Weighted clusters for the spin-1/2 ring-exchange model on the line graph of the dice lattice, J = (0.4, 0.5, 1, 1), K = 0.1

Spins 1/2 sit on the infinite line graph of the dice lattice (a site on each of its bonds, with two sites joined if those bonds meet). Its 2D cell has six sites (A1 to A6), and A4(−1,1) is A4 shifted by (−1,1) cells. Each cell's 21 bonds form four symmetry classes:
class 1, J₁ = 0.4: A1–A4(−1,1), A1–A5(0,1), A2–A3(−1,1), A2–A6(−1,0), A3–A6(0,−1), A4–A5(1,0) (making triangles)
class 2, J₂ = 0.5: A1–A2, A1–A6, A2–A5, A3–A4, A3–A5, A4–A6 (making hexagons)
class 3, J₃ = 1: A1–A4, A1–A5, A2–A3, A2–A6, A3–A6, A4–A5 (making triangles)
class 4, J₄ = 1: A1–A3, A2–A4, A5–A6 (making dimers)
H = Σ J Sᵢ·Sⱼ + K Σ R counts each bond once, with K = 0.1 and ħ = 1. Each cell has a term R on the rings A1–A2–A3(−1,1)–A4(−1,1), A1–A5(0,1)–A3(0,1)–A6 and A2–A5–A4(−1,0)–A6(−1,0). It is the cyclic permutation of the four spins plus its inverse. Bound the ground-state energy per site, e.

Bounds are rounded outwards (lower ones down, upper ones up). Unless stated otherwise, gaps and percentages come from the printed numbers.

Let c₁, c₂, c₃, c₄ be the means of ⟨S·S⟩ over each class and r that of ⟨R⟩ over the rings. Then e = 0.4 c₁ + 0.5 c₂ + c₃ + 0.5 c₄ + 0.05 r. One bond has S·S = −3/4, 1/4 at total spin 0, 1, with levels −0.3, 0.1 in class 1; −0.375, 0.125 in class 2; −0.75, 0.25 in classes 3 and 4. R lies between −2 and 2. Term by term, e ≥ −0.3 − 0.375 − (3/2) × 0.75 − (1/2) × 0.2 = −1.9000.

Any state bounds e from above. These repeat a unit along the given cell vectors, perhaps with commuting or disjoint gates on top, so that interval arithmetic can evaluate them on the infinite lattice.
optimized unit | repeated by | e ≤
six unentangled spins | (1,0) (0,1) | −0.2562
one 12-site cluster | (1,0) (1,−2) | −0.4172
one 12-site cluster joined by four 3-site gates | (1,0) (1,−2) | −0.4175

For Anderson's cluster bound, spread one cell's total couplings, 2.4 for c₁, 3 for c₂, 6 for c₃, 3 for c₄ and 0.3 for r, over the matching terms in a cluster, to make an operator W. Averaged over its symmetry copies, ⟨W⟩ = 6e in the ground state, so e ≥ λ/6 for its lowest eigenvalue λ. The weights can be tuned, and other terms added with weights that cancel over equivalent places, since neither changes that average. These are five of 37 clusters tried with tuned weights, each the best trade-off of bound and simplicity in its size range, except IV, picked as a weaker contrast:
I, a tetrahedron with four of its ten neighbours: A1, A2, A3, A5, A4, A6, A4(−1,0), A6(−1,0)
II, a tetrahedron with six of its ten neighbours: A1, A2, A3, A5, A4, A6, A4(−1,0), A6(−1,0), A1(0,−1), A3(−1,1)
III, a tetrahedron with eight of its ten neighbours: A1, A2, A3, A5, A4, A6, A4(−1,0), A6(−1,0), A1(0,−1), A3(−1,1), A6(0,−1), A4(−1,1)
IV, a square with eight of its ten neighbours: A1, A6, A3(0,1), A5(0,1), A2, A4, A2(0,1), A4(0,1), A3, A5, A1(0,1), A6(0,1)
V, a square with its ten neighbours and two further sites: A1, A6, A3(0,1), A5(0,1), A2(1,0), A4(−1,1), A4(1,0), A2(−1,1), A2, A4, A2(0,1), A4(0,1), A3, A5, A1(0,1), A6(0,1)

The table has certified lower bounds on e, with the number of free weights in brackets. The gap is from a row's best bound to the best trial state's energy, relative to 0.4300, that state's depth below the infinite-temperature energy 0.0125.
cluster | sites | bonds by class | equal weights | tuned weights | added pair terms | added four-site terms | gap | seconds
I | 8 | 2+7+6+3 | −0.6094 | −0.5220 (7) | none free | −0.5152 (26) | 23% | 0.1
II | 10 | 6+7+6+3 | −0.5935 | −0.4755 (9) | −0.4726 (15) | −0.4658 (123) | 11% | 2
III | 12 | 8+9+6+3 | −0.6501 | −0.4693 (12) | −0.4654 (24) | not run | 11% | 1
IV | 12 | 2+12+12+6 | −0.5503 | −0.5181 (6) | none free | −0.5110 (25) | 22% | 0.9
V | 16 | 6+12+12+8 | −0.5435 | −0.4692 (8) | −0.4673 (19) | not run | 12% | 26
On III, tuned weights close 78% of the gap from −0.6501 and added pair terms 1.7%. The 10 sites of II beat the 12 of IV by 0.0452.

Number the sites of III from 1 to 12. Each row's terms share its weight evenly.
for | terms | equal weight | mean in a ground state of that W | tuned weight
c₁ | 1–12, 3–11 | 0.6 | −0.099 | 0.172
c₁ | 2–8, 4–7 | 0.6 | −0.075 | 0.903
c₁ | 2–10, 4–9 | 0.6 | −0.050 | 1.024
c₁ | 7–9, 8–10 | 0.6 | −0.156 | 0.301
c₂ | 1–2, 3–4 | 2/3 | 0.131 | 0.814
c₂ | 1–6, 3–5 | 2/3 | 0.125 | 1.38
c₂ | 2–4 | 1/3 | 0.115 | 0.312
c₂ | 5–6 | 1/3 | 0.144 | 0.926
c₂ | 7–8 | 1/3 | −0.679 | −0.246
c₂ | 9–11, 10–12 | 2/3 | −0.703 | −0.186
c₃ | 1–4, 2–3 | 2 | −0.204 | 2.32
c₃ | 1–5, 3–6 | 2 | −0.200 | 1.396
c₃ | 2–6, 4–5 | 2 | −0.204 | 2.284
c₄ | 1–3 | 1 | −0.577 | 0.637
c₄ | 2–5, 4–6 | 2 | −0.585 | 2.363
r | 1–2–10–12, 9–4–3–11 | 0.2 | −0.939 | 0.169
r | 2–4–7–8 | 0.1 | −0.843 | 0.131
Equal weights let c₂ be −0.703 on 9–11 but 0.144 on the equivalent 5–6. Tuning gives these two terms the weights −0.093 and 0.93, and both means become 0.122 in a mixture of the tuned W's lowest states. For total Sᶻ = 0, 1, 2, 3, 4, W's lowest levels are −2.8158, −2.8158, −2.8158, −2.8113, −2.2439, and no other sector goes below the least of them. With these rounded weights, interval Cholesky factorization proves W ≥ −2.8159, so e ≥ −0.4694. The table's −0.4693 comes from a separate certificate, with the weights tuned to seven decimals.

That optimum still tells apart operators that the lattice makes equivalent. Added terms equalize the sets (a), (b) and (c) in turn, each the best of up to four tried, using eight of the twelve further free weights.
set | added terms | mean just before its turn | weight
(a) | S·S on 1–8, 3–7 | 0.034 | −0.01
(a) | S·S on 2–9, 4–10 | 0.053 | −0.24
(a) | S·S on 5–11, 6–12 | 0.008 | 0.04
(a) | S·S on 7–10, 8–9 | 0.103 | 0.11
(a) | S·S on 7–11, 8–12 | 0.108 | 0.1
(b) | S·S on 1–10, 3–9 | −0.173 | −0.24
(b) | S·S on 2–7, 4–8 | −0.120 | 0.03
(b) | S·S on 2–12, 4–11 | −0.100 | 0.21
(c) | S·S on 1–7, 3–8 | −0.019 | 0.03
(c) | S·S on 2–11, 4–12 | −0.016 | 0.09
(c) | S·S on 5–9, 6–10 | −0.038 | −0.12
The 17 earlier weights are now 0.03, 1, 1.11, 0.26, 0.67, 1.29, 0.44, 1.01, −0.19, −0.22, 2.2, 1.28, 2.52, 0.34, 2.66, 0.17, 0.13. With this rounding, W ≥ −2.7941, so e ≥ −0.4657, a gain of 0.0037. With unrounded weights, the three steps bring 54%, 40% and 6% of the gain. The table's −0.4654 comes from a separate certificate, with all 24 free weights tuned to seven decimals.

The best lower bound is the table's entry for III with added pair terms, whose certificate isn't printed. So −0.4654 ≤ e ≤ −0.4175, which is 0.1613 to 0.2092 below the unentangled state's −0.2562. Diagonalizing 18 sites with periods (1,1) (1,−2) gives an uncertified −0.4473.
uncertified mean | optimum of cluster III | best trial state | difference × coefficient in e
c₁ | −0.1562 | −0.0303 | 0.0504
c₂ | 0.1180 | 0.1319 | 0.0070
c₃ | −0.1963 | −0.2031 | −0.0068
c₄ | −0.5163 | −0.5838 | −0.0338
r | −0.1484 | 0.4741 | 0.0311
The last column adds up to 0.0479, which is cluster III's gap.

Retuning cluster III, without added terms, at other values of K gives these bounds, beside some of its uncertified means:
K | e ≥ | r
−0.5 | −0.7232 | 1.46
−0.3 | −0.5877 | 1.19
−0.1 | −0.4965 | 0.66
0.3 | −0.5219 | −0.84
0.5 | −0.6391 | −1.31
0.9 | −0.9121 | −1.40
Used as a trial state at another K, the original ground state has energy e + (0.5 r)(K − 0.1), which can't be below that row's bound. Since e ≤ −0.4175, K = 0.3 gives r ≥ (−0.5219 + 0.4175)/0.1 ≥ −1.044 and K = −0.1 gives r ≤ (−0.4965 + 0.4175)/(−0.1) ≤ 0.790.